The best shape of cluster for the ionic Hubbard model on the frustrated diamond chain at n = 2/3

Spin-½ electrons move on an infinite one-dimensional lattice with sites A, B and C in each cell. Each cell's bonds, with the far end's cell offset in brackets, are of two types:
  α (sides): A–B, A–C, B–A(1), C–A(1), with t = 1
  β (short diagonals): B–C, with t = −0.5
Coordination numbers are 4 for A, and 3 for B and C.

  H = −Σ_bonds t T_ij + Σ_sites [U d_i + ε n_i],

with T_ij = Σ_σ (c†_iσ c_jσ + h.c.), n_i = n_i↑ + n_i↓ and d_i = n_i↑ n_i↓. Here U = 6; ε = −1 on A; ε = 1 on B and C. There are n = 2/3 electrons per site, or 2 per cell, and e is the ground-state energy per site.

Which of these clusters of five sites gives the highest lower bound on e? Sites are named by position, so B1 is site B of cell 1.
  (a) A0 B0 A1 B1 C1
  (b) B0 C0 A1 B1 C1
  (c) A0 B0 C0 A1 B1

Bounds are rounded outwards (lower ones down, upper ones up). Gaps come from the printed numbers.

Averaging a ground state over the lattice's symmetries keeps its energy and gives equivalent terms equal means. The equivalent sites are B ~ C. So if a cluster operator h has the same total coefficient, for each type of term, as one cell of H − μ Σ n_i, then 3e − 2μ = ⟨h⟩, which is at least the lowest level λ of h over all sectors of particle number and Sᶻ. Each bound has its own best μ, and a cluster's means refer to a mixture of the lowest states of h with the right density. A cell has four α bonds and one β bond, so with the sites numbered as listed, equal weights are:
cluster | bonds | shape | weight of a bond (α, β) | of a site (A, B)
(a) | α 12 23 34 35, β 45 | triangle, two dangling sites | 1, 1 | 1/2, 2/3
(b) | α 13 23 34 35, β 12 45 | two triangles | 1, 1/2 | 1, 1/2
(c) | α 12 13 24 34 45, β 23 | two triangles, one dangling site | 4/5, 1 | 1/2, 2/3

Upper bounds come from trial states. Uncorrelated sites, filled at random so as to minimize just the on-site terms, have energy 0. A Hartree–Fock state in a doubled cell (local spins up to 0.35, a net spin of 0.25 per site, densities that differ by up to 0.12 on equivalent sites) gives e ≤ −0.5111. Matrix-product states of bond dimension 16, 40 and 100 give e ≤ −0.6189, −0.6234 and −0.6243. A gap is the distance from a lower bound to −0.6243, relative to the energy 0.6243 gained over the uncorrelated sites.

Each bound is at its best μ. N lists the particle numbers in one optimal mixture, with uncertified probabilities.
cluster | equal weights | optimized weights | gap | N | seconds
(a) | −0.9862 | −0.9119 | 46% | 3 (0.52), 4 (0.48) | 0.2
(b) | −0.8488 | −0.8488 | 36% | 2 (0.47), 4 (0.53) | <0.1
(c) | −0.8086 | −0.7559 | 21% | 3 (0.54), 4 (0.46) | 0.2

Cluster (c) is best either way. Here a cluster with more bonds always gives the better optimized bound. Reweighting helps (a) most, by 0.0743.

The weights of (a), at μ = 0.6, round to
  h = −0.59 T_12 − 1.09 T_23 − 2.32(T_34 + T_35)/2 + 0.5 T_45 + 0.07 d_1 + 5.93 d_3 + 6.08 d_2 + 5.92(d_4 + d_5)/2 + 0.13 n_1 − 1.73 n_3 + 0.24 n_2 + 0.56(n_4 + n_5)/2.
With 0, 1, 2, … electrons the lowest levels are about 0.00, −2.87, −3.89, −3.939, −3.935, −3.80, −2.54, −0.32, 3.75, 9.42, 16.40. The proved minimum gives e ≥ [−3.9394 + 0.6 × 2]/3 ≥ −0.9132. A separate certificate, not shown, has less rounded coefficients, and its own minimum over all particle numbers gives −0.9119.

For (c), at μ = 0.98, h is the sum over rows of the coefficient times the average of the operators.
operators | equal share | mean at equal shares (uncertified) | optimized coefficient, rounded
T_ij on α bonds, total −4:
  T_12, T_13 | 2/5 | 0.72 | −1.75
  T_24, T_34 | 2/5 | 0.81 | −1.97
  T_45 | 1/5 | 1.13 | −0.28
d_i on A, total 6:
  d_1 | 1/2 | 0.07 | 2.4
  d_4 | 1/2 | 0.13 | 3.6
d_i on B and C, total 12:
  d_2, d_3 | 2/3 | 0.01 | 11.31
  d_5 | 1/3 | 0.01 | 0.69
n_i on A, total −1.98:
  n_1 | 1/2 | 0.96 | −0.74
  n_4 | 1/2 | 0.94 | −1.24
n_i on B and C, total 0.04:
  n_2, n_3 | 2/3 | 0.55 | 0.09
  n_5 | 1/3 | 0.48 | −0.05
The terms that leave no choice add 0.5 T_23.
The levels are about 0.00, −2.31, −4.00, −4.228, −4.228, −4.14, −3.47, −1.64, 1.25, 7.20, 14.12. The proved minimum gives e ≥ [−4.2281 + 0.98 × 2]/3 ≥ −0.7561. A separate certificate with less rounded coefficients gives −0.7559. Equal weights let ⟨T_45⟩ exceed ⟨T_12⟩ by 0.41, and the optimum brings both to about 0.83.

The gap 0.1316 of (c) splits among the terms of H by the difference of their uncertified means:
term | coefficient per site | mean in the bound | in the best trial state | part of the gap
T_ij on α bonds | −4/3 | 0.8311 | 0.6841 | 0.196
T_ij on β bonds | 1/6 | 0.3143 | 0.0628 | −0.042
d_i on A | 2 | 0.0991 | 0.0882 | −0.022
d_i on B and C | 4 | 0.0115 | 0.0095 | −0.008
n_i on A | −1/3 | 0.9163 | 0.9054 | 0.004
n_i on B and C | 2/3 | 0.5418 | 0.5473 | 0.004

Two shapes can share H, each adding its own λ. Pairing (c) with (a) or (b) gains nothing at this precision.

Result: −0.7559 ≤ e ≤ −0.6243, a gap of 21%. The lower bound comes from the separate certificate for cluster (c). The best mean-field energy found, −0.5111, is too high by 0.1132 to 0.2448.

With U set to zero, the optimized bounds become (a) −1.5315, (b) −1.4908 and (c) −1.4057, so the lead is unchanged.